Lower bounds from smaller clusters, for charges (+2, −2, −2, +3) of masses (10, 2, 2, 1)

Four point charges move in continuous three-dimensional space, with H = Σ pᵢ²/2mᵢ + Σᵢ<ⱼ qᵢqⱼ/rᵢⱼ and ħ = 1. Particles 1 to 4 have charges +2, −2, −2, +3 and masses 10, 2, 2, 1. E is the bottom of the spectrum, at zero total momentum, with identical particles symmetric in space. Labels such as 12 name groups of particles. Bound E by splitting H.

Bounds are rounded outwards (lower ones down, upper ones up). Gaps, and percentages of them, come from the printed numbers.

If H is split into pieces, E is at least the sum of their ground energies. An attraction −g/r with kinetic energy νk²/2, where the momentum k is conjugate to the separation, has the ground energy −g²/(2ν). An isolated pair has ν = 1/mᵢ + 1/mⱼ:
attracting pairs | g | ν | energy alone
12, 13 | 4 | 0.6 | −40/3
24, 34 | 6 | 1.5 | −12

Drop the repulsions (14, 23) and divide each particle's kinetic energy equally among its attractions. Rounded down, the pairs get ν₁₂ = ν₁₃ = 0.3; ν₂₄ = ν₃₄ = 0.75, so E ≥ −½[2 × 16/0.3 + 2 × 36/0.75] ≥ −101.334. Better, particle 1 gives 0.5 to 12 and 0.5 to 13; 2 gives 0.74 to 12 and 0.26 to 24; 3 gives 0.74 to 13 and 0.26 to 34; 4 gives 0.5 to 24 and 0.5 to 34. Then ν₁₂ = ν₁₃ = 0.42; ν₂₄ = ν₃₄ = 0.63, and E ≥ −½[2 × 16/0.42 + 2 × 36/0.63] ≥ −95.239.

At zero total momentum p₁ can be eliminated, and any combination Σcₙpₙ with cⱼ − cᵢ = 1 (and c₁ = 0) is conjugate to the separation of i and j. A semidefinite program picks
k₁₂ = p₂ + 0.18p₃ + 0.41p₄, ν₁₂ = 0.473
k₁₃ = 0.18p₂ + p₃ + 0.41p₄, ν₁₃ = 0.473
k₂₄ = −0.31p₂ + 0.12p₃ + 0.69p₄, ν₂₄ = 0.982
k₃₄ = 0.12p₂ − 0.31p₃ + 0.69p₄, ν₃₄ = 0.982
To three decimals, Σνk² is 0.597p₂² + 0.597p₃² + 1.094p₄² + 0.194p₂·p₃ + 0.2p₂·p₄ + 0.2p₃·p₄, and twice the kinetic energy is 0.6p₂² + 0.6p₃² + 1.1p₄² + 0.2p₂·p₃ + 0.2p₂·p₄ + 0.2p₃·p₄. Unrounded, the latter minus the former is positive semidefinite. So E ≥ −½[2 × 16/0.473 + 2 × 36/0.982] ≥ −70.487.

A triple can also keep part of a repulsion. Each takes a positive part of the kinetic form, which fixes its three ν (rounded here, with their shares of the isolated values; the rest of each is spent in triples that lack that pair). Its energy is at least inf (hφ)/φ for its Hamiltonian h and any φ > 0 (Barta). Here log φ is a polynomial of 255 terms in compactified distances, and Bernstein expansions verify the infimum. With optimized shares:
123: potential −1.72/r₁₂ − 1.72/r₁₃ + 1.92/r₂₃, with ν₁₂ = 0.2230 (37%), ν₁₃ = 0.2230 (37%), ν₂₃ = 0.0848 (8.5%). Its pair 12 alone would have −6.633, and the triple is above −6.7101.
124 (and likewise 134): potential −2.28/r₁₂ − 3.42/r₂₄ + 3/r₁₄, with ν₁₂ = 0.3623 (60%), ν₂₄ = 0.7043 (47%), ν₁₄ = 0.1148 (10%). Its pair 24 alone would have −8.304, and the triple is above −8.3609.
234: potential −2.58/r₂₄ − 2.58/r₃₄ + 2.08/r₂₃, with ν₂₄ = 0.7108 (47%), ν₃₄ = 0.7108 (47%), ν₂₃ = 0.0268 (2.7%). Its pair 24 alone would have −4.682, and the triple is above −6.3174.
So E ≥ −6.7101 − 2 × 8.3609 − 6.3174 ≥ −29.750.

From above, 200 correlated Gaussians give E ≤ −26.084, in ball arithmetic. Relative to that energy:
pieces | E ≥ | gap | seconds
pairs, equal shares | −101.334 | 288% | –
pairs, tuned shares | −95.239 | 265% | –
pairs, mixed momenta | −70.487 | 170% | 0.02
triples | −29.750 | 14% | 64
Thus −29.750 ≤ E ≤ −26.084, from the row for triples. Triples close 92% of the gap that pairs leave.

The rest is uncertified. The triples' own trial energies add up to −29.545, so up to about 5.6% of their gap comes from bounding them, and the rest from the splitting. With the repulsions dropped, the best triples would give about −68.1. In the Gaussian state the repulsion is 13.1 (14) and 9.64 (23), or 51% of the pairs' gap of 44.403. Each triple's mean in that state exceeds its bound. The last column is the loss, relative to |E|, of the best splitting without that triple and its copies.
triple | mean | excess, over all copies | loss without it
123 | −6.0804 | 0.6297 | 9.9%
124 (×2) | −7.4356 | 1.8506 | 75%
234 | −5.1328 | 1.1846 | 20%

The relaxations' optimal ⟨1/r⟩, beside the Gaussian state's:
pairs | coupling | pairs' optimum | triples' optimum | Gaussians
12, 13 | −4 | 8.46 | 5.0 | 4.66
14 | +6 | dropped | 2.0 | 2.19
23 | +4 | dropped | 2.0 | 2.41
24, 34 | −6 | 6.11 | 3.3 | 3.14